Casimir inequalities for the spin-(1, 3/2, 3/2) Heisenberg diamond chain

Each cell n ∈ ℤ has spins aₙ, bₙ and cₙ of lengths 1, 3/2 and 3/2 (ħ = 1), and

H = Σₙ [−2 (aₙ·bₙ + aₙ·cₙ + bₙ·aₙ₊₁ + cₙ·aₙ₊₁) + 3 bₙ·cₙ].

Bound the ground-state energy per cell, e, in exact rationals by adding angular momenta.

Bounds are rounded outwards (lower ones down, upper ones up). The gap and percentages come from the printed bounds.

Averaged over n, let x = ⟨aₙ·bₙ + aₙ·cₙ + bₙ·aₙ₊₁ + cₙ·aₙ₊₁⟩/4 and y = ⟨bₙ·cₙ⟩, so that e = −8x + 3y. A block here is two groups of spins, with one coupling inside each and one between them. The pairs in a group of total length A add up to [A(A + 1) − Σs(s + 1)]/2, and groups of lengths A ≥ B have a scalar product in [−B(A + 1), AB]. A block's lowest level, averaged over its images under the lattice's symmetries, is a linear inequality on the means, and a linear program combines these.

Single bonds give x ≤ 3/2 and y ≥ −15/4, so e ≥ −12 − 45/4 = −93/4 = −23.25.

Blocks of three spins:
- With b₁ + c₁ of length 0, 1, 2 or 3, −2 a₁·(b₁ + c₁) + b₁·c₁ is at least 0 − 15/4 = −15/4, −2 − 11/4 = −19/4, −4 − 3/4 = −19/4 or −6 + 9/4 = −15/4, so −4x + y ≥ −19/4 (the last optimum had −39/4).
- With b₁ + c₁ of length 0, 1, 2 or 3, −a₁·(b₁ + c₁) + b₁·c₁ is at least 0 − 15/4 = −15/4, −1 − 11/4 = −15/4, −2 − 3/4 = −11/4 or −3 + 9/4 = −3/4, so −2x + y ≥ −15/4 (was −27/4).
Then e = (−4x + y) + 2(−2x + y) ≥ −19/4 − 15/2 = −49/4 = −12.25. An optimal point is x = 1/2, y = −11/4. Such blocks of four, five or six gain nothing in x and y alone.

All two-group blocks of up to six among seven consecutive spins (ordered a₁, b₁, c₁, a₂, …), with 9 unknowns, stay at −49/4.

From above, take products of blocks in which two groups at full length are coupled to their least total spin. The projection theorem gives the moments, and a bond between blocks has their product. Periods of 1, 2 and 3 cells were searched.
- Single spins, repeated every cell: point a₁, b₁ up and c₁ down. Then x = (2×3/2 − 2×3/2)/4 = 0 and y = −9/4, so e ≤ −27/4 = −6.75.
- Pairs, repeated every cell: couple b₁ with c₁ to a singlet, so that ⟨b₁·c₁⟩ = −15/4; point a₁ up. Then x = 0 and y = −15/4, so e ≤ −45/4 = −11.25.
- Up to five spins: nothing lower was found.

Numerically, locally translation-invariant density matrices on 6 spins certify e ≥ −12.25001 (0.9 s for the best cluster tried), and a matrix-product state of bond dimension 4 certifies e ≤ −12.24999 (0.5 s). The gap between the rational bounds −49/4 and −45/4 is 1.00, about 8.2% of |e| ≈ 12.24999. The rational lower bound is within 0.00001 of e.

With coupling J on the y bonds, e = −8x + Jy. Other blocks then matter too:
- With b₁ + c₁ of length 0, 1, 2 or 3, −3 a₁·(b₁ + c₁) + b₁·c₁ is at least 0 − 15/4 = −15/4, −3 − 11/4 = −23/4, −6 − 3/4 = −27/4 or −9 + 9/4 = −27/4, so −6x + y ≥ −27/4.

J | optimal x, y | e ≥
0 to 4/3 | 3/2, 9/4 | −12 + (9/4)J
4/3 to 2 | 1, −3/4 | −8 − (3/4)J
2 to 4 | 1/2, −11/4 | −4 − (11/4)J
4 to 8 | 0, −15/4 | −(15/4)J

The trial state that gave −45/4 now has energy −(15/4)J, so it is a ground state for 4 ≤ J ≤ 8.